The order of the low levels of He₂H₃⁵⁺ (fan of three triangles, R = 1.5 bohr)

Two electrons move in the continuum around fixed nuclei: He(1), H(2), H(3) and He(2) follow each other at steps of 60° on a circle of radius R about H(1), where R = 1.5. In atomic units Ĥ = h₁ + h₂ + 1/r₁₂, with h = −∇²/2 − 1/r_H(1) − 2/r_He(1) − 1/r_H(2) − 1/r_H(3) − 2/r_He(2). Energies omit the nuclear repulsion, 3·1/1.5 + 4·2/1.5 + 2·2/2.598 + 4/3 ≈ 10.206. The point group is C2v, with H(1) at (0, 0, −0.37), He(1) at (0, 1.50, −0.37) and H(2) at (0, 0.75, 0.93) and the others placed by symmetry. Levels are numbered 1¹A₁, 2¹A₁, … in each sector. How much of their order can be proved?

Bounds are rounded outwards (lower ones down, upper ones up). Gaps come from the printed numbers.

The states of h below −1.17 are counted by the eigenvalues above 1 of its Birman–Schwinger kernel. Expanding that in 1925 Sturmians, with a bound on the rest, shows that eigenvalue number 28 is at most 0.988, so there are only 27: 11×a₁ + 7×b₂ + 6×b₁ + 3×a₂. Gaussian orbitals |i⟩ approximate those, and b₂ + a₁ + a₂ more allow for correlation. Bounds on their residuals prove h ≥ Σ eᵢ|i⟩⟨i| − 1.17(1 − P), where P projects on all 30. These are the main ones used below, with their radius about the centre of charge, their mean inverse distance from each kind of centre (which shows where they sit) and their e:

orbital | √⟨r²⟩ | ⟨1/r_H(1)⟩ | ⟨1/r_He(1)⟩ | ⟨1/r_H(2)⟩ | e
1a₁ | 1.34 | 1.02 | 0.93 | 0.71 | −4.773
1b₂ | 1.60 | 0.71 | 1.18 | 0.60 | −4.424
2a₁ | 1.54 | 0.78 | 0.88 | 0.84 | −3.630
3a₁ | 1.52 | 1.14 | 0.64 | 0.71 | −3.190
1b₁ | 1.7 | 0.71 | 0.54 | 0.58 | −2.828
2b₂ | 1.8 | 0.59 | 0.63 | 0.95 | −2.781
4a₁ | 2.3 | 0.60 | 0.48 | 0.47 | −2.291

Without repulsion a configuration has its bare energy, the sum of its e. A state with an electron outside P is only known to lie above −4.773 − 1.17 = −5.943, a ceiling on every bound from these orbitals. Bazley's projection restores part of the repulsion: by Cauchy–Schwarz, 1/r₁₂ is at least the operator that is (Q r₁₂ Q)⁻¹ on a set Q of configurations and 0 elsewhere, so that replacement lowers every level. Here Q holds all 900 products, and the true Ĥ in the same space gives upper bounds (37 s). Each gap is relative to the level's distance below the one-electron ion at −4.769.

level | leading configuration (uncertified) | its bare energy | lower | upper | gap
1¹A₁ | (1a₁)² 86% | −4.773 − 4.773 = −9.546 | −8.914 | −8.885 | 0.70%
1³B₂ | 1a₁ 1b₂ 99% | −4.773 − 4.424 = −9.197 | −8.766 | −8.751 | 0.38%
1¹B₂ | 1a₁ 1b₂ 91% | −4.773 − 4.424 = −9.197 | −8.329 | −8.243 | 2.5%
2¹A₁ | (1b₂)² 67% | −4.424 − 4.424 = −8.848 | −8.162 | −8.093 | 2.1%
1³A₁ | 1a₁ 2a₁ 98% | −4.773 − 3.630 = −8.403 | −7.876 | −7.848 | 0.91%
3¹A₁ | 1a₁ 2a₁ 67% | −4.773 − 3.630 = −8.403 | −7.639 | −7.534 | 3.8%
2³B₂ | 1b₂ 2a₁ 97% | −4.424 − 3.630 = −8.054 | −7.571 | −7.545 | 0.94%
2³A₁ | 1a₁ 3a₁ 98% | −4.773 − 3.190 = −7.963 | −7.423 | −7.394 | 1.1%
2¹B₂ | 1b₂ 2a₁ 59% | −4.424 − 3.630 = −8.054 | −7.405 | −7.344 | 2.4%
4¹A₁ | 1a₁ 3a₁ 81% | −4.773 − 3.190 = −7.963 | −7.266 | −7.172 | 3.9%
3³B₂ | 1b₂ 3a₁ 81% | −4.424 − 3.190 = −7.614 | −7.106 | −7.078 | 1.2%
1³B₁ | 1a₁ 1b₁ 97% | −4.773 − 2.828 = −7.601 | −7.100 | −7.078 | 0.95%
1¹B₁ | 1a₁ 1b₁ 94% | −4.773 − 2.828 = −7.601 | −7.032 | −6.991 | 1.8%
4³B₂ | 1a₁ 2b₂ 81% | −4.773 − 2.781 = −7.554 | −7.025 | −6.983 | 1.9%
3¹B₂ | 1b₂ 3a₁ 79% | −4.424 − 3.190 = −7.614 | −7.004 | −6.928 | 3.5%
4¹B₂ | 1a₁ 2b₂ 71% | −4.773 − 2.781 = −7.554 | −6.921 | −6.803 | 5.8%
1¹A₂ | 1b₂ 1b₁ 77% | −4.424 − 2.828 = −7.252 | −6.796 | −6.779 | 0.85%
1³A₂ | 1b₂ 1b₁ 88% | −4.424 − 2.828 = −7.252 | −6.785 | −6.766 | 0.95%
3³A₁ | 1b₂ 2b₂ 94% | −4.424 − 2.781 = −7.205 | −6.738 | −6.698 | 2.1%
5¹A₁ | 1b₂ 2b₂ 41% | −4.424 − 2.781 = −7.205 | −6.714 | −6.659 | 2.9%
4³A₁ | 1a₁ 4a₁ 95% | −4.773 − 2.291 = −7.064 | −6.637 | −6.618 | 1.0%

The same calculation puts every other level at −6.609 or above, so exactly 11·1 + 10·3 = 41 states lie lower, counting each level's spin and spatial degeneracy. The proved order is 1¹A₁ < 1³B₂ < 1¹B₂ < 2¹A₁ < 1³A₁ < {3¹A₁, 2³B₂} < {2³A₁, 2¹B₂} < 4¹A₁ < {3³B₂, 1³B₁} < {1¹B₁, 4³B₂, 3¹B₂} < 4¹B₂ < {1¹A₂, 1³A₂} < {3³A₁, 5¹A₁} < 4³A₁, with overlapping enclosures in braces.

Separate Temple–Lehmann bounds with correlated Gaussians narrow 1¹A₁ to [−8.888315, −8.888110], 1³B₂ to [−8.7520729, −8.7520225] and 1¹B₂ to [−8.256591, −8.256374].

Where one configuration makes up at least half of both a triplet and a singlet of the same symmetry, the best of these enclosures test Hund's rule. The means are those of the pure configuration in each spin:

configuration | levels | ⟨r₁₂⟩ | ⟨1/r₁₂⟩ | singlet − triplet | lower level
1a₁ 1b₂ | 1³B₂, 1¹B₂ | 2.48, 1.25 | 0.451, 1.07 | [0.4954315, 0.4956989] | triplet
1a₁ 2a₁ | 1³A₁, 3¹A₁ | 2.02, 1.72 | 0.564, 0.869 | [0.209, 0.342] | triplet
1b₂ 2a₁ | 2³B₂, 2¹B₂ | 2.33, 1.74 | 0.512, 0.867 | [0.140, 0.227] | triplet
1a₁ 3a₁ | 2³A₁, 4¹A₁ | 1.98, 1.73 | 0.581, 0.813 | [0.128, 0.251] | triplet
1b₂ 3a₁ | 3³B₂, 3¹B₂ | 2.15, 1.92 | 0.559, 0.677 | [0.074, 0.178] | triplet
1a₁ 1b₁ | 1³B₁, 1¹B₁ | 2.13, 1.90 | 0.543, 0.671 | [0.046, 0.109] | triplet
1a₁ 2b₂ | 4³B₂, 4¹B₂ | 2.11, 2.04 | 0.555, 0.680 | [0.062, 0.222] | triplet
1b₂ 1b₁ | 1³A₂, 1¹A₂ | 2.21, 2.17 | 0.525, 0.575 | [−0.030, 0.006] | undecided